The inverse-distance sum at Al in triplet AlP from energy bounds alone

AlP has a bond of 2.22 Å, with z pointing from Al to P. Ĥ is the Coulomb Hamiltonian of 8 electrons (20 more are frozen) in 8 orbitals: 7σ² 8σ² 3π³ 9σ¹ of Hartree–Fock (ROHF) in cc-pVTZ, and the 3 virtual combinations closest to the STO-3G space. Its rounded integrals define a finite-basis problem, not the continuum one. Energies are in mEh, with totals counted from E(ROHF) = −582.611 Eh. The spin-averaged Fock levels are 7σ −727 (84% on P), 8σ −410 (68% on Al), 3π −296/−159, 9σ −171 (51% on P), 4π 244/252 and 10σ 480 (64% on Al). Percentages are uncertified weights of orbitals on atoms and, below, of vectors in excitations i → a of the ROHF determinant (only the largest are listed).

ψ is the lowest of 592 ³B₂ states (in C₂v), and A is the inverse-distance sum at Al, Σ1/r over the active electrons, with r measured from the Al nucleus (in a₀⁻¹). Operators are projected on these states. Enclose ⟨A⟩ in ψ from the concavity of the lowest energy of Ĥ + λA, using a sharp floor under the second level and these trial states, found anew at each λ in fixed orbitals: configuration interaction truncated by excitation rank. Bounds are rounded outwards. Widths are taken from the printed bounds; other table entries, intermediate steps and diagnostics use unrounded values.

As exceptions, the worked example's bounds on ⟨A⟩, its δ, each λ* and ratios quoted in the text come from the printed numbers. The Ritz bound U is rounded up, and Temple's L down.

Shell by shell, ROHF gives 2×0.2907 (7σ) + 2×0.4293 (8σ) + 3×0.2558 (3π) + 0.3574 (9σ) ≈ 2.565. A's spectrum lies between A₋ = 2.09 and A₊ = 4.76. With ψ as a trial state, the lowest ³B₂ level of Ĥ + λ(A − 2.56) obeys E₀(λ) ≤ E₀(0) + λ(⟨A⟩ − 2.56). So ⟨A⟩ is enclosed by a Ritz bound U ≥ E₀(0) and Temple's L = E − σ²/(β − E) ≤ E₀(±λ), where E and σ are a trial state's mean energy and spread. β is the second level (at λ = 0, 86% 8σ → 9σ) rounded down, and is proved by an untimed Cholesky factorization after lifting the lowest state. λ is in mEh per a₀⁻¹.

CISDT (288 functions) has U = −41.05. At λ = 200, L = −39.126 − 20.611²/(79 + 39.126) ≈ −42.73, so ⟨A⟩ ≥ 2.56 + (−42.73 + 41.05)/200 ≈ 2.55. At λ = −200, L = −52.435 − 32.127²/(71 + 52.435) ≈ −60.80, so ⟨A⟩ ≤ 2.56 + (−41.05 + 60.80)/200 ≈ 2.66.
λ | E | σ | β | L | ⟨A⟩
−1000 | −236.04 | 54.0 | −163 | −276.01 | ≤ 2.80
−500 | −91.80 | 39.1 | 27 | −104.69 | ≤ 2.69
−200 | −52.44 | 32.1 | 71 | −60.80 | ≤ 2.66
−100 | −45.45 | 29.3 | 77 | −52.45 | ≤ 2.68
−50 | −42.94 | 27.8 | 80 | −49.23 | ≤ 2.73
0 | −41.05 | 26.3 | 81 | −46.73 | –
50 | −39.75 | 24.8 | 81 | −44.86 | ≥ 2.48
100 | −39.01 | 23.4 | 81 | −43.57 | ≥ 2.53
200 | −39.13 | 20.6 | 79 | −42.73 | ≥ 2.55
500 | −51.19 | 14.8 | 58 | −53.20 | ≥ 2.53
1000 | −108.57 | 18.6 | −4 | −111.89 | ≥ 2.48

Summed over excited states, the uncertified curvature −E₀″(0) is χ = 2×0.104²/327 (64% 3π → 4π) + 2×0.125²/508 (53% 9σ → 10σ) + 2×0.0743²/646 (44% 8σ 9σ → 4π²) + 2×0.115²/657 (59% 8σ → 10σ) + … ≈ 0.000237. If the uncertainty δ = U − L(0) = 5.68 and χ stayed constant, ±λ would give a width of 2δ/λ + χλ, which is least, 0.10, at λ* = √(11.36/0.000237) ≈ 220. Of the actual 0.11, rounding aside, about 52% comes from the errors of L, 44% from curvature and the rest from the error of U. Upper bounds E cannot replace L: doing so at λ = ±5 would claim [2.59126, 2.59244], and miss the true 2.59280.

For each trial space, trying round λ in a range set by λ*, the excitation gap and A's spread, and with the width in units of 0.0281, the distance from ROHF's 2.5647 to the uncertified true 2.5928:
trial | dimension | ms each | δ | λ* | best λ tried | lower | upper | width
ROHF | 1 | <0.1 | 460 | 2000 | 500, −200 | A₋ | A₊ | 95
CIS | 14 | 0.3 | 340 | 1700 | 1000, −500 | 2.2 | 3.6 | 50
CISD | 91 | 0.5 | 24 | 450 | 500, −200 | 2.46 | 2.75 | 10
CISDT | 288 | 4 | 5.7 | 220 | ±200 | 2.55 | 2.66 | 3.9
CISDTQ | 502 | 14 | 0.33 | 53 | ±50 | 2.580 | 2.606 | 0.93
CISDTQ5 | 582 | 22 | 0.0012 | 3.2 | ±2 | 2.5919 | 2.5937 | 0.064

From CISDT to CISDTQ5, δ shrinks 4800-fold and the width 61-fold. The ROHF value, 2.564703, is first excluded by CISDTQ, and CISDTQ5 proves that correlation in this space raises ⟨A⟩ by 0.0271 to 0.0290 a₀⁻¹. Of the uncertified shift, 0.0281, changes of occupation (chiefly 8σ −0.053, 3π −0.033, 9σ +0.015, 4π +0.060 and 10σ +0.019) supply 0.0203. The other 0.0078 is off-diagonal, A_pq times the density matrix, with its largest terms from 3π–4π (2×0.102×0.0683 ≈ 0.014), 8σ–9σ (2×0.0774×(−0.0669) ≈ −0.010) and 3π–4π (2×0.0859×0.0334 ≈ 0.0057).

Varying Al–P, with new orbitals but λ kept near its best value above, CISDTQ5 gives:
Al–P | ROHF value | β − U | δ | λ | lower | upper
1.90 Å | 2.804 | 141 | 0.0012 | ±2 | 2.8269 | 2.8286
2.22 Å | 2.565 | 122 | 0.0012 | ±2 | 2.5919 | 2.5937
2.60 Å | 2.36 | 138 | 0.00057 | ±2 | 2.3860 | 2.3871
3.00 Å | 2.196 | 161 | 0.00028 | ±2 | 2.22099 | 2.22173
3.60 Å | 2.019 | 171 | 6.0×10⁻⁵ | ±2 | 2.04071 | 2.04128

So ⟨A⟩ falls at each step from 1.90 Å to 3.60 Å.